A parabolic quantum dot with Rashba coupling in a magnetic field

An electron in the continuum plane has H = ½π² + 2r² + 2(σ_xπ_y − σ_yπ_x), with π = p + 1.5(−y, x) for a field B = 3, Pauli matrices σ and ħ = m = e = 1. Enclose E, the second level with J = L_z + σ_z/2 = −3/2.

Bounds, including intermediate ones, are rounded outwards (lower ones down, upper ones up). Relative gaps and percentages come from the printed numbers.

The Fock–Darwin frequencies are Ω = √(4 + 2.25) = 2.5 and Ω ± B/2 = 4 and 1. With n₊ and n₋ circular quanta, L_z = n₊ − n₋ and the energy is 2.5 + 4n₊ + n₋. The coupling raises n₊ while turning ↑ to ↓, with the squared element (2·4)²(n₊ + 1)/2.5 = 25.6(n₊ + 1), and raises n₋ while turning ↓ to ↑, with 1.6(n₋ + 1). The sector is a chain with energies aᵢ and bonds bᵢ from i to i + 1:
i | n₊, n₋, spin | aᵢ | bᵢ²
0 | 0, 1, ↓ | 3.5 | 3.2
1 | 0, 2, ↑ | 4.5 | 25.6
2 | 1, 2, ↓ | 8.5 | 4.8
3 | 1, 3, ↑ | 9.5 | 51.2
4 | 2, 3, ↓ | 13.5 | 6.4
5 | 2, 4, ↑ | 14.5 | 76.8
6 | 3, 4, ↓ | 18.5 | 8
7 | 3, 5, ↑ | 19.5 | 102.4
8 | 4, 5, ↓ | 23.5 | 9.6
9 | 4, 6, ↑ | 24.5 | 128
10 | 5, 6, ↓ | 28.5 | 11.2
11 | 5, 7, ↑ | 29.5 | 153.6

Cutting the chain gives upper bounds. For lower bounds, Cauchy–Schwarz trades each bond b of the tail for shifts −w and −b²/w of its two sites. If the tail then stays above ε, there are at most as many levels below ε as negative pivots dᵢ = aᵢ − ε − bᵢ²/dᵢ₊₁.

Keep 5 sites, with w alternating between 1.2 and 5.5 from b₄ on. Site 5 becomes 14.5 − 5.5 − 6.4/1.2 ≥ 3.66, and site 6 becomes 18.5 − 1.2 − 76.8/5.5 ≥ 3.33. Every two sites these rise by 3.7 and 0.35. At ε = 3.23:
  d₄ = 10.27 − 1.2 ≈ 9.07
  d₃ = 6.27 − 51.2/9.07 ≈ 0.625017
  d₂ = 5.27 − 4.8/0.625017 ≈ −2.4098
  d₁ = 1.27 + 25.6/2.4098 ≈ 11.8933
  d₀ = 0.27 − 3.2/11.8933 ≈ 0.00094
With one negative pivot, E ≥ 3.23. The plain cut at ε = 3.48 has
  d₄ = 10.02
  d₃ = 6.02 − 51.2/10.02 ≈ 0.91022
  d₂ = 5.02 − 4.8/0.91022 ≈ −0.253
  d₁ = 1.02 + 25.6/0.253 ≈ 102
  d₀ = 0.02 − 3.2/102 ≈ −0.011
With two negative pivots, E ≤ 3.48.

Keep 10 sites, with w alternating between 5.2 and 0.54 from b₉ on. Site 10 becomes 28.5 − 0.54 − 128/5.2 ≥ 3.344615, and site 11 becomes 29.5 − 5.2 − 11.2/0.54 ≥ 3.559259. Every two sites these rise by 0.077 and 2.0. At ε = 3.260202:
  d₉ = 21.239798 − 5.2 ≈ 16.0398
  d₈ = 20.239798 − 9.6/16.0398 ≈ 19.64129
  d₇ = 16.239798 − 102.4/19.64129 ≈ 11.02629
  d₆ = 15.239798 − 8/11.02629 ≈ 14.5142593
  d₅ = 11.239798 − 76.8/14.5142593 ≈ 5.9484498
  d₄ = 10.239798 − 6.4/5.9484498 ≈ 9.1638874
  d₃ = 6.239798 − 51.2/9.1638874 ≈ 0.6526495
  d₂ = 5.239798 − 4.8/0.6526495 ≈ −2.114839
  d₁ = 1.239798 + 25.6/2.114839 ≈ 13.34474
  d₀ = 0.239798 − 3.2/13.34474 ≈ 0.0000031
With one negative pivot, E ≥ 3.260202. The plain cut at ε = 3.260241 has
  d₉ = 21.239759
  d₈ = 20.239759 − 9.6/21.23976 ≈ 19.7877765
  d₇ = 16.239759 − 102.4/19.7877765 ≈ 11.0648471
  d₆ = 15.239759 − 8/11.0648471 ≈ 14.51674856
  d₅ = 11.239759 − 76.8/14.51674856 ≈ 5.94931812
  d₄ = 10.239759 − 6.4/5.94931812 ≈ 9.164005465
  d₃ = 6.239759 − 51.2/9.164005465 ≈ 0.652682454
  d₂ = 5.239759 − 4.8/0.652682454 ≈ −2.1145064
  d₁ = 1.239759 + 25.6/2.1145064 ≈ 13.346603
  d₀ = 0.239759 − 3.2/13.346603 ≈ −0.0000024
With two negative pivots, E ≤ 3.260241.

In exact arithmetic, with gaps relative to the oscillator energy 2.5:
sites | first w | lower | upper | relative gap | seconds
2 | 5.5 | 1.7 | 5.9 | 1.7 | 0.04
3 | 2.6 | 1.9 | 4.1 | 0.88 | 0.04
4 | 5.7 | 3.20 | 4.00 | 0.32 | 0.04
5 | 1.2 | 3.23 | 3.48 | 0.10 | 0.04
6 | 5.3 | 3.25 | 3.37 | 0.048 | 0.04
8 | 5.3 | 3.2601 | 3.2636 | 0.0014 | 0.04
10 | 5.2 | 3.260202 | 3.260241 | 1.6e-5 | 0.04
12 | 5.2 | 3.26020317 | 3.26020339 | 8.8e-8 | 0.05

The eigenstate's weights on sites 0 to 9 are about 0.31597, 0.00568, 0.03250, 0.36622, 0.22328, 0.04039, 0.01472, 9.7e-4, 2.6e-4 and 9.6e-6 (uncertified). They give ⟨σ_z⟩ ≈ −0.173. Second-order perturbation theory from site 1 gives 4.5 + 3.2/1 − 25.6/4 ≈ 1.300, which is below the best lower bound by 78% of 2.5.

The lowest level at six values of J:
J | without the coupling | lower | upper
3/2 | 6.5 | 0.95525 | 0.95526
1/2 | 2.5 | −1.05920 | −1.05919
−1/2 | 2.5 | −0.51009 | −0.51008
−3/2 | 3.5 | 0.12708 | 0.12709
−5/2 | 4.5 | 0.81450 | 0.81451
−7/2 | 5.5 | 1.53556 | 1.53557
Of these, J = 1/2 is the lowest.